Relaxation rate of a birth–death process with pairwise autocatalysis

A count n = 0, 1, 2, … rises by one at rate b(n) = 0.5 + n + 0.1n(n − 1) (inflow + division + pairwise autocatalysis) and falls by one at rate d(n) = 0.2n(n − 1) + 16n²/(n² + 25) (pairwise competition + sigmoidal predation). Bound the generator's gap Δ, with no cut-off on n.

Bounds are rounded outwards (lower ones down, upper ones up). Percentages come from the printed bounds.

For any observable f, the differences f(n+1) − f(n) decay under a tridiagonal matrix whose row n is −d(n), a(n) = b(n) + d(n+1), −b(n+1). Constants drop out, so its lowest level is Δ. A positive trial vector with successive ratios v(n) gives Chen's Barta-type bound Δ ≥ inf κ(n), κ = a(n) − d(n)/v(n−1) − b(n+1)v(n).
With v = 1, κ = (n⁵ − 3n⁴ + 41n³ − 205n² + 4400n − 1250)/[5(n² + 25)(n² + 2n + 26)], and runs −5/13, 0.792, 1.43, 1.61, 1.56, 88/61, …. Its least value is at n = 0, and gives no bound.

From π(n+1)/π(n) = b(n)/d(n+1), the equilibrium π runs 0.367, 0.298, 0.171, 0.085, 0.040, 0.019, 0.0093, 0.0047, 0.0024, …, with median 1. Hardy's inequality gives Δ ≥ 1/(4B), where B is the largest product of a tail's probability and the resistance Σ1/(πb) between it and the median. From the unrounded π, the largest on each side are 1/b(0) = 2 for n = 0 and 0.335 × 2.24 for n ≥ 2. So Δ ≥ 1/(4 × 2) ≥ 0.125.

To force κ ≥ x, take p(n) = b(n+1)v(n) from the pivots p(n) = a(n) − x − b(n)d(n)/p(n−1). Long values of b, d and a are shown to five digits, but used unrounded:
n | b | d | a | p at x = 0.63, rounded down | at 0.64, up
0 | 0.5 | 0 | 29/26 | 0.485 | 0.476
1 | 1.5 | 8/13 | 1191/290 | 1.57 | 1.53
2 | 2.7 | 378/145 | 1383/170 | 3.02 | 2.9
3 | 4.1 | 462/85 | 1045/82 | 4.73 | 4.42
4 | 5.7 | 1772/205 | 17.7 | 6.65 | 5.92
5 | 7.5 | 12 | 2799/122 | 8.77 | 7.1
6 | 9.5 | 942/61 | 28.495 | 11.1 | 7.2
7 | 11.7 | 3514/185 | 34.406 | 13.7 | 2.9
8 | 14.1 | 22.706 | 4317/106 | 16.7 | −70.3
9 | 16.7 | 7056/265 | 47.5 | – | –
As p(8) ≥ b(9), continue with v = 1. Then κ(9 + j) − 0.63 ≥ (20j⁵ + 777j⁴ + 12466j³ + 97447j² + 419290j + 985250)/[100(j² + 18j + 106)(j² + 20j + 125)] ≥ 0, so Δ ≥ 0.63. The pivot −70.3 shows that a finite block has a level at or below 0.64, so Δ ≤ 0.64.

The same two tests, with x optimized:
pivots kept | tail v | Δ ≥ | Δ ≤ | width over the best upper bound | seconds
3 | 1 | 0.528 | 0.735 | 33% | 0.1
7 | 1 | 0.6294 | 0.644 | 2.3% | 0.1
10 | 1 | 0.63190 | 0.6352 | 0.52% | 0.1
13 | 1 | 0.63239 | 0.63319 | 0.13% | 0.1
16 | 1 | 0.632519 | 0.63271 | 0.030% | 0.1
20 | 1 | 0.632550 | 0.632577 | 0.0043% | 0.1
23 | 1 | 0.632553 | 0.632560 | 0.0011% | 0.1

So 0.632553 ≤ Δ ≤ 0.632560, a width of 0.0011% of the upper bound. Hardy reaches 20% of that bound. The test function n has ⟨b⟩/Var n ≈ 2.05/2.24, about 1.45 times that bound (uncertified).